Cutting an acyclic C₁₂H₁₄ hydrocarbon into fragments: lower bounds in the extended Hubbard model

The molecule is C₁₂H₁₄, with the SMILES C=CC=CC(C=CC=C)=CC=C. Its 12 carbons, numbered in that order, have one π orbital each, and the 11 bonds are 1–2–…–9, 10–11–12 and 5–10. The Hamiltonian is H = −Σ tᵢⱼhᵢⱼ + U Σ nᵢ↑nᵢ↓ + V Σ (nᵢ − 1)(nⱼ − 1), where hᵢⱼ = Σσ (c†ᵢσ cⱼσ + h.c.) hops along a bond. The hopping tᵢⱼ is 0.9 on 2–3, 4–5, 5–6, 7–8 and 10–11, and 1.1 on the other bonds, with U = 8 and V = 1.5 on the bonds.

We bound E₀, the lowest energy of this finite lattice model with 12 π electrons, using interacting pieces of at most five atoms.

Bounds are rounded outwards (lower ones down, upper ones up, after a tiny safety margin that can shift even round values). Gaps and percentages come from the printed numbers.

From above, the best determinant found, which breaks spin symmetry with |n↑ − n↓| up to 0.94, gives −3.388 and a Lanczos vector of spin 0 over 853,776 determinants gives E₀ ≤ −4.781, with a hopping energy of −8.74. For a lower bound, put xᵢ = nᵢ − 1 and qᵢ = xᵢ²/2. Since Σxᵢ = 0, the on-site terms equal 8Σqᵢ. If H is cut into pieces, E₀ is at least the sum of their lowest eigenvalues, each taken over all electron numbers N and spins S (Anderson's bound).

Start with the stars (an atom and its neighbours). A piece that lies inside a larger one is dropped. Each term is shared equally among those of the nine pieces that contain it. Like pieces share a row.

piece | how many | N, S | energy ≥
−1.1h₁₂ − 0.45h₂₃ + 8q₁ + 4q₂ + (8/3)q₃ + 1.5x₁x₂ + 0.75x₂x₃ | 3 | 3, 1/2 | −0.9741
−0.45h₂₃ − 0.55h₃₄ + 4q₂ + (8/3)(q₃ + q₄) + 0.75(x₂x₃ + x₃x₄) | 2 | 3, 1/2 | −0.6001
−0.55h₃₄ − 0.45h₄₅ + (8/3)(q₃ + q₄) + 2q₅ + 0.75(x₃x₄ + x₄x₅) | 2 | 3, 1/2 | −0.6702
−0.45(h₄₅ + h₅₆) − 0.55h₅,₁₀ + (8/3)(q₄ + q₆ + q₁₀) + 2q₅ + 0.75(x₄x₅ + x₅x₆ + x₅x₁₀) | 1 | 4, 1 | −0.8707
−0.55h₅,₁₀ − 0.45h₁₀,₁₁ + 2q₅ + (8/3)q₁₀ + 4q₁₁ + 0.75(x₅x₁₀ + x₁₀x₁₁) | 1 | 3, 1/2 | −0.6584

So E₀ ≥ −3×0.9741 − 2×0.6001 − 2×0.6702 − 0.8707 − 0.6584 = −6.9920. The pieces' ground states disagree: ⟨h₅,₁₀⟩ is 1.17 in {4, 5, 6, 10} but 1.51 in {5, 10, 11} (the symmetry-averaged trial state has 1.01), and ⟨q₁₀⟩ is 0.014 in {10, 11, 12} but 0.111 in {5, 10, 11} (the trial state has 0.051). Moving a little of a term to the piece where it contributes the higher energy raises the sum.

The next table tunes the shares, then adds a free-electron piece that spans the whole graph (its minimum is −Σ|one-electron levels|), and then lets overlapping pieces trade terms Sᵢ·Sⱼ, xᵢxⱼ and longer hops that cancel in the sum.

pieces | how many | atoms in each | equal | tuned | free piece | trades | gap/hopping energy | seconds
bonds | 11 | 2 | −11.749 | −11.470 | −10.191 | −10.191 | 62% | 1.4
stars | 9 | 3–4 | −6.992 | −5.284 | −5.284 | −5.255 | 5.4% | 2.4
connected triples | 11 | 3 | −7.287 | −5.550 | −5.550 | −5.500 | 8.2% | 3.1
connected sets of four | 12 | 4 | −6.984 | −5.091 | −5.091 | −5.023 | 2.8% | 7.5
bonds with all their neighbours | 8 | 4–5 | −6.579 | −5.029 | −5.029 | −4.982 | 2.3% | 6.5

For the bonds with all their neighbours, the three steps remove 86%, 0% and 3% of the equal shares' gap.

Here is a whole certificate on the bonds with all their neighbours, with the shares from the column “tuned” rounded. Copies are images under the symmetry (1↔9, 2↔8, 3↔7, 4↔6). A piece's slack is its mean in the symmetry-averaged trial state less its bound.

piece | copies | N, S | energy ≥ | slack
−1.1h₁₂ − 0.9h₂₃ − 0.43h₃₄ + 8q₁ + 7.91q₂ + 6.24q₃ − 0.38q₄ + 1.5x₁x₂ + 0.94x₂x₃ + 0.46x₃x₄ | 2 | 4, 0 | −1.134 | 0.022
−0.23h₃₄ − 0.15h₄₅ + 0.09q₂ + 1.27q₃ + 2.01q₄ − 0.01q₅ + 0.56x₂x₃ + 0.3x₃x₄ − 0.16x₄x₅ | 2 | 3, 1/2 or 5, 1/2 | −0.173 | 0.016
−0.44h₃₄ − 0.57h₄₅ − 0.18h₅₆ − 0.33h₅,₁₀ + 0.49q₃ + 6.35q₄ + 4.18q₅ + 0.02q₆ + 0.84q₁₀ + 0.74x₃x₄ + 1.03x₄x₅ + 0.63x₅x₆ + 0.55x₅x₁₀ | 2 | 5, 1/2 | −0.635 | 0.069
0.03(q₅ + q₁₀) + 0.01x₁₀x₁₁ | 1 | tie, 2 to 4 electrons | −0.001 | 0.004
−0.44h₅,₁₀ − 0.9h₁₀,₁₁ − 1.1h₁₁,₁₂ − 0.37q₅ + 6.29q₁₀ + 8(q₁₁ + q₁₂) + 0.4x₅x₁₀ + 1.49x₁₀x₁₁ + 1.5x₁₁x₁₂ | 1 | 4, 0 | −1.150 | 0.036

So E₀ ≥ −2×1.134 − 2×0.173 − 2×0.635 − 0.001 − 1.150 = −5.035. The slacks of all copies add up to 0.254, which is this certificate's gap, and 54% of that lies in the piece on {3, 4, 5, 6, 10} and its image. The best entry in the table of all the cuts gives −4.982 ≤ E₀ ≤ −4.781.